Three electrons in a lattice of five wells, in one dimension

Three electrons (ħ = m = 1) move in the continuum between hard walls at x = ±5, in the potential v(x) = −cos(πx). They have the softened Coulomb repulsion w(r) = 1/√(r² + 0.0625). E is the lowest doublet, and E′ the lowest quartet.

Bounds, including those on w, one-electron levels and Onsager's cost, are rounded outwards (lower ones down, upper ones up). Gaps come from the printed numbers.

The lowest one-electron levels are:
orbital | free wavenumber | energy to first order in v | certified at least
1 | (1/10)π | 0.049 + 0 | −0.055
2 | (1/5)π | 0.197 + 0 | 0.080
3 | (3/10)π | 0.444 + 0 | 0.294
4 | (2/5)π | 0.790 + 0 | 0.554
5 | (1/2)π | 1.234 − 0.500 | 0.709
Dropping w gives E ≥ −2 × 0.055 + 0.080 = −0.030, and w ≥ w(10) ≥ 0.099 for each of three pairs raises that to 0.267.

Onsager: w is positive definite, so the three electrons with countercharges 0.3, 0.4 and 0.3 at −3.5, 0 and 3.5 have energy ≥ 0, self-terms included. In place of their repulsion, v gains 0.3w(|x + 3.5|) + 0.4w(|x|) + 0.3w(|x − 3.5|), at a cost of ½(3 + 0.3² + 0.4² + 0.3²)w(0) + 0.24w(3.5) + 0.09w(7) ≤ 6.762. The new levels give E ≥ 2 × 0.598 + 0.648 − 6.762 = −4.918, worse than dropping w.

A preliminary trial state gives E ≤ 1.24. Bazley's inequality w ≥ P[P(w + c)⁻¹P]⁻¹P − c holds for any projection P and shift c > 0. If P keeps the orbital products with energy under the cutoff 1.24 + 3c, all others stay at or above 1.24, and a finite matrix gives the bound. Projected singly, the pairs in the orbitals (1,1,2), even or odd under exchange, would trade means for harmonic means:
pair | number | ⟨w⟩ | 1/⟨1/(w + 0.5)⟩ − 0.5
(1,1) even | 1 | 0.955 | 0.610
(1,2) odd | 1.5 | 0.739 − 0.420 ≈ 0.319 | 0.290
(1,2) even | 0.5 | 0.739 + 0.420 ≈ 1.159 | 0.762
First order is about −0.030 + 0.955 + 1.5 × 0.319 + 0.5 × 1.159 ≈ 1.983. The cutoff 2.74 keeps 59 doublets and gives 1.226. The best trial state's main configurations in the first eight orbitals have these uncertified weights.
orbitals | energy | in that matrix's lowest state | in the best trial state
(1,1,2) | −2 × 0.055 + 0.080 = −0.030 | 0.4435 | 0.4246
(1,2,3) | −0.055 + 0.080 + 0.294 = 0.319 | 0.1955 | 0.1945
(1,1,4) | −2 × 0.055 + 0.554 = 0.444 | 0.1077 | 0.1090
(2,3,3) | 0.080 + 2 × 0.294 = 0.668 | 0.0938 | 0.1002
(1,3,4) | −0.055 + 0.294 + 0.554 = 0.793 | 0.0570 | 0.0601
(1,2,5) | −0.055 + 0.080 + 0.709 = 0.734 | 0.0477 | 0.0503
(3,3,4) | 2 × 0.294 + 0.554 = 1.142 | 0.0160 | 0.0181
all others | – | 0.0388 | 0.0432

Rayleigh–Ritz gives upper bounds, and gaps are relative to w's effect, 1.26.
c | cutoff | states | lower | upper | gap | time
0.5 | 2.74 | 59 | 1.226 | 1.239 | 1.0% | 60 ms
1.5 | 5.74 | 187 | 1.2326 | 1.2355 | 0.23% | 90 ms
3 | 10.24 | 449 | 1.23396 | 1.23493 | 0.077% | 0.21 s
7 | 22.24 | 1497 | 1.23452 | 1.23473 | 0.017% | 2.2 s
At the fixed cutoff 10.24, c = 0.15 gives 1.23239, c = 1.5 gives 1.23352, c = 3 gives 1.23396 and c = 3.3 gives only the omitted states' 10.24 − 3 × 3.3 = 0.34. Altogether 1.23452 ≤ E ≤ 1.23473.

The same method encloses the other state.
state | bound without w | main orbitals and weight | lower | upper | minus E
lowest quartet | 0.319 | (1,2,3), 84% | 1.263263 | 1.263288 | [0.028533, 0.028768]

Other repulsions give:
w | E | E′ − E
0.1/√(r² + 0.0625) | [0.16007, 0.16048] | [0.26405, 0.26448]
0.25/√(r² + 0.0625) | [0.4007, 0.4021] | [0.17382, 0.17524]
0.5/√(r² + 0.0625) | [0.7253, 0.7273] | [0.08922, 0.09127]
1.5/√(r² + 0.0625) | [1.66573, 1.66617] | [0.01080, 0.01131]